An expectation value from energy bounds for a Hulthén potential with exponential terms

(a) A particle in three dimensions has H = −∇² + V with V = −16/(e^r − 1) + 10e^(−r) (ħ²/2m = 1). E₀ is its lowest energy. Enclose ⟨1 − e^(−r)⟩₀, the average in the eigenstate of energy E₀.
(b) As in (a), with V = −16/(e^r − 1) + 16e^(−r).

Bounds are rounded outwards (lower ones down, upper ones up). Gaps and percentages come from the rounded numbers as printed.

(a) The ground state has no node, so work among s states. On u = rψ, with u(0) = 0, H acts as −u″ + Vu. Put z = 1 − e^(−r) ∈ (0, 1), so that z′ = 1 − z and V = −16/z + 26 − 10z.

If H + λO ≥ e, then E₀ + λ⟨O⟩₀ ≥ e. With an upper bound on E₀, each sign of λ bounds ⟨O⟩₀ from one side. Here O = z. Take u = (1 − z/2)φ with φ = z e^(−7r), so that u′/φ = 1/z − 9 + 9z/2. Averaging over the normalized φ², ⟨zⁿ⁺¹⟩/⟨zⁿ⟩ = (n + 3)/(n + 17), so ⟨1/z²⟩ = 120, ⟨1/z⟩ = 8, ⟨z⟩ = 3/17, ⟨z²⟩ = 2/51 and ⟨z³⟩ = 10/969. Then
  norm = ⟨1 − z + z²/4⟩ = 1 − 3/17 + 1/102 = 5/6
  kinetic = ⟨1/z² − 18/z + 90 − 81z + 81z²/4⟩ = 120 − 144 + 90 − 243/17 + 27/34 = 105/2
  potential = ⟨−16/z + 42 − 40z + 33z²/2 − 5z³/2⟩ = −128 + 42 − 120/17 + 11/17 − 25/969 = −89572/969
and E₀ ≤ (105/2 − 89572/969)/(5/6) = −77399/1615 < −47.92. That decimal is used below.

For real W(r), integrating ‖u′ + Wu‖² by parts gives H = A†A + U, with A = d/dr + W and U = V + W′ − W² (it is enough to treat u that vanish near r = 0). As A†A ≥ 0, H ≥ inf U, and a number lies under U if the difference can be written with no negative term.

With λ = 34, V becomes −16/z + 26 + 24z. For W = 26/3 − 1/z,
  W′ = 1/z² − 1/z and W² = 1/z² − 52/(3z) + 676/9
  U = 1/(3z) − 442/9 + 24z
  z(U + 218/5) = 1/3 − 248z/45 + 24z² = 24(z − 31/270)² + 103/6075 ≥ 0
so H + 34O ≥ −218/5 = −43.6. Hence ⟨O⟩₀ ≥ (−218/5 + 47.92)/34 = 54/425 > 0.1270.

With λ = −34, V becomes −16/z + 26 − 44z. For W = −1/z + 137/16 − 25z/8,
  W′ = 1/z² − 1/z − 25/8 + 25z/8 and W² = 1/z² − 137/(8z) + 20369/256 − 3425z/64 + 625z²/64
  U = 1/(8z) − 14513/256 + 809z/64 − 625z²/64
  z(U + 163/3) = 1/8 − 1811z/768 + 809z²/64 − 625z³/64 = (z − 1/10)²(53975/5376 − 625z/64) + (3481/5376)(z − 23/118)² ≥ 0
so H − 34O ≥ −163/3 > −54.3334. Hence ⟨O⟩₀ ≤ (−163/3 + 47.92)/(−34) = 481/2550 < 0.1887.

So 0.1270 ≤ ⟨1 − e^(−r)⟩₀ ≤ 0.1887, a gap of 71% of the observable's standard deviation (0.0870). Numerically (uncertified) ⟨1 − e^(−r)⟩₀ ≈ 0.16893. On the same scale the lower bound misses it by 48%, and the upper by 23%.

(b) Put z = 1 − e^(−r) ∈ (0, 1), so that z′ = 1 − z and V = −16/z + 32 − 16z.

Take u = (1 − z/2)φ with φ = z e^(−7r), so that u′/φ = 1/z − 9 + 9z/2. Averaging over the normalized φ², ⟨zⁿ⁺¹⟩/⟨zⁿ⟩ = (n + 3)/(n + 17), so ⟨1/z²⟩ = 120, ⟨1/z⟩ = 8, ⟨z⟩ = 3/17, ⟨z²⟩ = 2/51 and ⟨z³⟩ = 10/969. Then
  norm = ⟨1 − z + z²/4⟩ = 1 − 3/17 + 1/102 = 5/6
  kinetic = ⟨1/z² − 18/z + 90 − 81z + 81z²/4⟩ = 120 − 144 + 90 − 243/17 + 27/34 = 105/2
  potential = ⟨−16/z + 48 − 52z + 24z² − 4z³⟩ = −128 + 48 − 156/17 + 16/17 − 40/969 = −85540/969
and E₀ ≤ (105/2 − 85540/969)/(5/6) = −13867/323 < −42.93. That decimal is used below.

With λ = 30, V becomes −16/z + 32 + 14z. For W = 43/5 − 1/z,
  W′ = 1/z² − 1/z and W² = 1/z² − 86/(5z) + 1849/25
  U = 1/(5z) − 1049/25 + 14z
  z(U + 966/25) = 1/5 − 83z/25 + 14z² = 14(z − 83/700)² + 111/35000 ≥ 0
so H + 30O ≥ −966/25 = −38.64. Hence ⟨O⟩₀ ≥ (−966/25 + 42.93)/30 = 143/1000 = 0.143.

With λ = −30, V becomes −16/z + 32 − 46z. For W = −1/z + 43/5 − 33z/10,
  W′ = 1/z² − 1/z − 33/10 + 33z/10 and W² = 1/z² − 86/(5z) + 2014/25 − 1419z/25 + 1089z²/100
  U = 1/(5z) − 2593/50 + 703z/50 − 1089z²/100
  z(U + 195/4) = 1/5 − 311z/100 + 703z²/50 − 1089z³/100 = (z − 1/8)²(77791/7040 − 1089z/100) + (405/1408)(z − 37/120)² ≥ 0
so H − 30O ≥ −195/4 = −48.75. Hence ⟨O⟩₀ ≤ (−195/4 + 42.93)/(−30) = 97/500 = 0.194.

So 0.1430 ≤ ⟨1 − e^(−r)⟩₀ ≤ 0.1940, a gap of 58% of the observable's standard deviation (0.0880). Numerically (uncertified) ⟨1 − e^(−r)⟩₀ ≈ 0.17039. On the same scale the lower bound misses it by 31%, and the upper by 27%.